Casimir bounds for Mn₈ as an 8-site fragment of the face-centred cubic lattice

Sites 1, 4, 6 are Mn²⁺ (s = 5/2); sites 2, 3, 5, 7, 8 are Mn³⁺ (s = 2). H = Σ J Sᵢ·Sⱼ over 14 bonds (model values, cm⁻¹):
J = 6 on 1–2, 1–3, 1–5, 2–4, 2–6, 3–4, 4–5, 5–6, 6–8
J = 4 on 2–5, 5–7, 5–8, 7–8
J = 2 on 1–4
Bound E₀, the lowest of its 675,000 energies, by splitting H into solvable pieces.

Bounds, including those in the coupled state's steps, are rounded outwards (lower ones down, upper ones up). Gaps, the slack and its shares come from the printed numbers.

If H is a sum of pieces, E₀ is at least the sum of their lowest eigenvalues. S(A) sums the spins on the sites A, so S(A)² = Σ s(s+1) + 2Σ Sᵢ·Sⱼ. Two such spins of sizes a and b, coupled to c (written a ⊗ b → c), have S(A)·S(B) = [c(c+1) − a(a+1) − b(b+1)]/2. Images are under (1 4).

Minimizing each bond, E₀ ≥ −9×6×2×(5/2 + 1) − 2×(5/2)×(5/2 + 1) − 4×4×2×(2 + 1) = −491.5. That would need S₅·S(1,2,4,6,7,8) = −3×7 − 3×6 = −39, below its minimum −29.

A star is a site with some of its neighbours. A linear program shares the couplings among stars:
  4 S₅·S(1,2,4,6,7,8) ≥ −4×2×(27/2 + 1) = −116
  S₁·S(2,3,4,5) ≥ −(5/2)×(17/2 + 1) = −23.75; likewise S₄·S(1,2,3,5)
  S₁·S(2,3,5) ≥ −(5/2)×(6 + 1) = −17.5; likewise S₄·S(2,3,5)
  4 S₂·S(1,4,6) ≥ −4×2×(15/2 + 1) = −68
  2 S₆·S(2,5,8) ≥ −2×(5/2)×(6 + 1) = −35
  4 S₃·S(1,4) ≥ −4×2×(5 + 1) = −48
  4 S₈·S(6,7) ≥ −4×2×(9/2 + 1) = −44
Pairs in several pieces get their full J: 4 + 2×1 = 6 on 1–2, 1–3, 1–5; 2×1 = 2 on 1–4; 4 + 2 = 6 on 2–6, 5–6, 6–8 (and pairs equivalent by symmetry). So E₀ ≥ −116 − 2×23.75 − 2×17.5 − 68 − 35 − 48 − 44 = −393.5. No weights do better: ⟨Sᵢ·Sⱼ⟩ = −6 on 1–2, 1–3, 2–4, 3–4; −6.25 on 1–4; −5.5 on 1–5, 4–5, 5–6; −4 on 2–5, 5–8, 7–8; −5 on 2–6; −4.5 on 5–7; −7 on 6–8 obeys all such inequalities at this energy. But it makes S(1,2,4,5)² = 29.5 + 2×(−2×6 − 6.25 − 2×5.5 − 4) = −37, below its minimum 0.

Adding triangles and tetrahedra:
  S(1,2,4,5)² ≥ 0
  4 S₂·S(1,4,6) ≥ −4×2×(15/2 + 1) = −68
  S₅·S(1,4,6) ≥ −2×(15/2 + 1) = −17
  3 S₅·S(1,4,7) ≥ −3×2×(7 + 1) = −48
  S(2,5,6)² ≥ (1/2)×(3/2) = 0.75
  6 S₃·S(1,4) ≥ −6×2×(5 + 1) = −72
  1.5 S(5,6,8)² ≥ 1.5×(1/2)×(3/2) = 1.125
  0.5 S(5,7,8)² ≥ 0
  3 S₈·S(6,7) ≥ −3×2×(9/2 + 1) = −33
Pairs in several pieces get their full J: 4 + 2 = 6 on 1–2, 2–6; 3 + 2 + 1 = 6 on 1–5, 5–6; 2×2 = 4 on 2–5; 3 + 1 = 4 on 5–7, 5–8, 7–8; 2×3 = 6 on 6–8. Subtract the squares' s(s+1) terms, 4.5×8.75 + 8.5×6 = 90.375. So E₀ ≥ −68 − 17 − 48 + 0.75 − 72 + 1.125 − 33 − 90.375 = −326.5. Bicliques such as S(1,4)·S(2,3,5) gain nothing.

S(A)², S(B)² and S(A)·S(B) commute, so mixed pieces are solvable too, bonded or not:
  4 S₅·S(1,4,6,7,8) + (19/40) S(1,4,6,7,8)² is least at 2 ⊗ 15/2 → 11/2: 4×(−17) + (19/40)×(255/4) = −1207/32
  (11/2) S₂·S(1,4,5,6) + S(1,4,5,6)² is least at 2 ⊗ 11/2 → 7/2: (11/2)×(−13) + (143/4) = −143/4
  (1/2) S₂·S(1,4,6) − S(1,4,6)² is least at 2 ⊗ 15/2 → 11/2: (1/2)×(−17) − (255/4) = −289/4
  −(19/20) S₁·S(6,8) + (1/2) S(6,8)² is least at 5/2 ⊗ 3/2 → 4: −(19/20)×(15/4) + (1/2)×(15/4) = −27/16 [2 images]
  −(19/40) S(1,4,7)² ≥ −(19/40)×7×8 = −133/5
  6 S₃·S(1,4) + S(1,4)² is least at 2 ⊗ 5 → 3: 6×(−12) + 30 = −42
  (61/20) S₈·S(6,7) − (19/40) S(6,7)² is least at 2 ⊗ 9/2 → 5/2: (61/20)×(−11) − (19/40)×(99/4) = −7249/160
  −(3/2) S₂·S₅ ≥ −(3/2)×2×2 = −6
Pairs in several pieces get their full J: 11/2 + 1/2 = 6 on 1–2, 2–6; 2×2 + 19/20 − 19/20 − 2 = 2 on 1–4; 4 + 2 = 6 on 1–5, 5–6; 2 + 19/20 − 19/20 − 2 = 0 on 1–6; 19/20 − 19/20 = 0 on 1–7, 1–8, 6–7; 11/2 − 3/2 = 4 on 2–5; 61/20 + 2×1 + 19/20 = 6 on 6–8; 61/20 + 19/20 = 4 on 7–8 (and pairs equivalent by symmetry). Subtract the squares' s(s+1) terms, 2×6 + 3×(35/4) = 153/4. So E₀ ≥ −1207/32 − 143/4 − 289/4 − 2×27/16 − 133/5 − 42 − 7249/160 − 6 − 153/4 = −1229/4.

Any state's mean energy bounds E₀ from above. A collinear state with 2, 3, 5, 8 down frustrates 1–4, 2–5, 5–8 and gives −9×30 − 2×16 + 12.5 + 2×16 = −257.5. In a coupled state Sᵢ acts as gᵢS(A) (projection theorem), with g = 1 at first. Joining A to B adds the energy K times the product S(A)·S(B), where K = Σ J gᵢgⱼ over the bonds between them:
  Align S(1,4) to 5: g = 1/2, inner bonds 2×6.25 = 12.5.
  Align S(2,3,5) to 6: g = 1/3, inner bonds 4×4 = 16.
  Align S(6,7) to 9/2: g = 4/9 for s = 2 and 5/9 for s = 5/2.
  S(6,7) with S₈, 9/2 ⊗ 2 → 5/2: product (8.75 − 24.75 − 6)/2 = −11, K = 6×(5/9) + 4×(4/9) = 46/9, energy −506/9; g scales by (24.75 − 11)/8.75 = 11/7 and −4/7.
  S(1,4) with S(6,7,8), 5 ⊗ 5/2 → 15/2: product (63.75 − 30 − 8.75)/2 = 12.5, K = 0, energy 0; g scales by (30 + 12.5)/63.75 = 2/3 and 1/3.
  S(1,4,6,7,8) with S(2,3,5), 15/2 ⊗ 6 → 3/2: product (3.75 − 63.75 − 42)/2 = −51, K = 6×6×(1/3)×(1/3) + 2×6×(55/189)×(1/3) + 4×(44/189)×(1/3) + 4×(−4/21)×(1/3) = 2960/567, energy < −266.24.
So E₀ ≤ 12.5 + 16 − 506/9 − 266.24 < −293.96, with S = 3/2.

method | certified E₀ | relative gap to −298.03
14 bonds | ≥ −491.50 | 65%
+ 100 stars | ≥ −393.50 | 32%
+ 9 triangles and tetrahedra | ≥ −326.50 | 9.6%
+ 11 bicliques | ≥ −326.50 | 9.6%
9 pieces as above | ≥ −307.25 | 3.1%
best mixed pieces found (0.2 s) | ≥ −304.51 | 2.2%
SDP, ⟨O†O⟩ ≥ 0 for O linear in the spins (22 moments, <0.1 s) | ≥ −373.77 | 25%
SDP, O quadratic (296 moments, 0.1 s) | ≥ −298.31 | 0.094%
collinear | ≤ −257.50 | 14%
coupled | ≤ −293.96 | 1.4%
matrix-product state (50 multiplets kept, S = 3/2, 2 s) | ≤ −298.03 | 0

Uncertified ⟨Sᵢ·Sⱼ⟩, averaged over images, in the matrix-product state (coupled state in brackets): −5.62 (−5.67) on 1–2, −5.89 (−5.67) on 1–3, 6.25 (6.25) on 1–4, −5.56 (−5.67) on 1–5, 3.97 (4.00) on 2–5, −5.48 (−4.95) on 2–6, −5.33 (−4.95) on 5–6, −4.05 (−3.96) on 5–7, 3.66 (3.24) on 5–8, −5.89 (−6.11) on 6–8, −4.94 (−4.89) on 7–8. The last split's slack, −298.03 + 307.25 = 9.22, divides among its pieces by how far their means in that state (from unrounded correlations) exceed their minima:
piece | mean | minimum | share with images
−0.95 S₁·S(6,8) + 0.5 S(6,8)² | 0.02 | −1.6875 | 37%
0.5 S₂·S(1,4,6) − S(1,4,6)² | −70.4 | −72.25 | 20%
6 S₃·S(1,4) + S(1,4)² | −40.73 | −42 | 14%
−0.475 S(1,4,7)² | −25.47 | −26.6 | 12%
5.5 S₂·S(1,4,5,6) + S(1,4,5,6)² | −34.98 | −35.75 | 8%
3.05 S₈·S(6,7) − 0.475 S(6,7)² | −44.67 | −7249/160 | 7%
4 S₅·S(1,4,6,7,8) + 0.475 S(1,4,6,7,8)² | −37.61 | −1207/32 | 1%
−1.5 S₂·S₅ | −5.958 | −6 | <0.5%
Rounding makes the shares total 99%.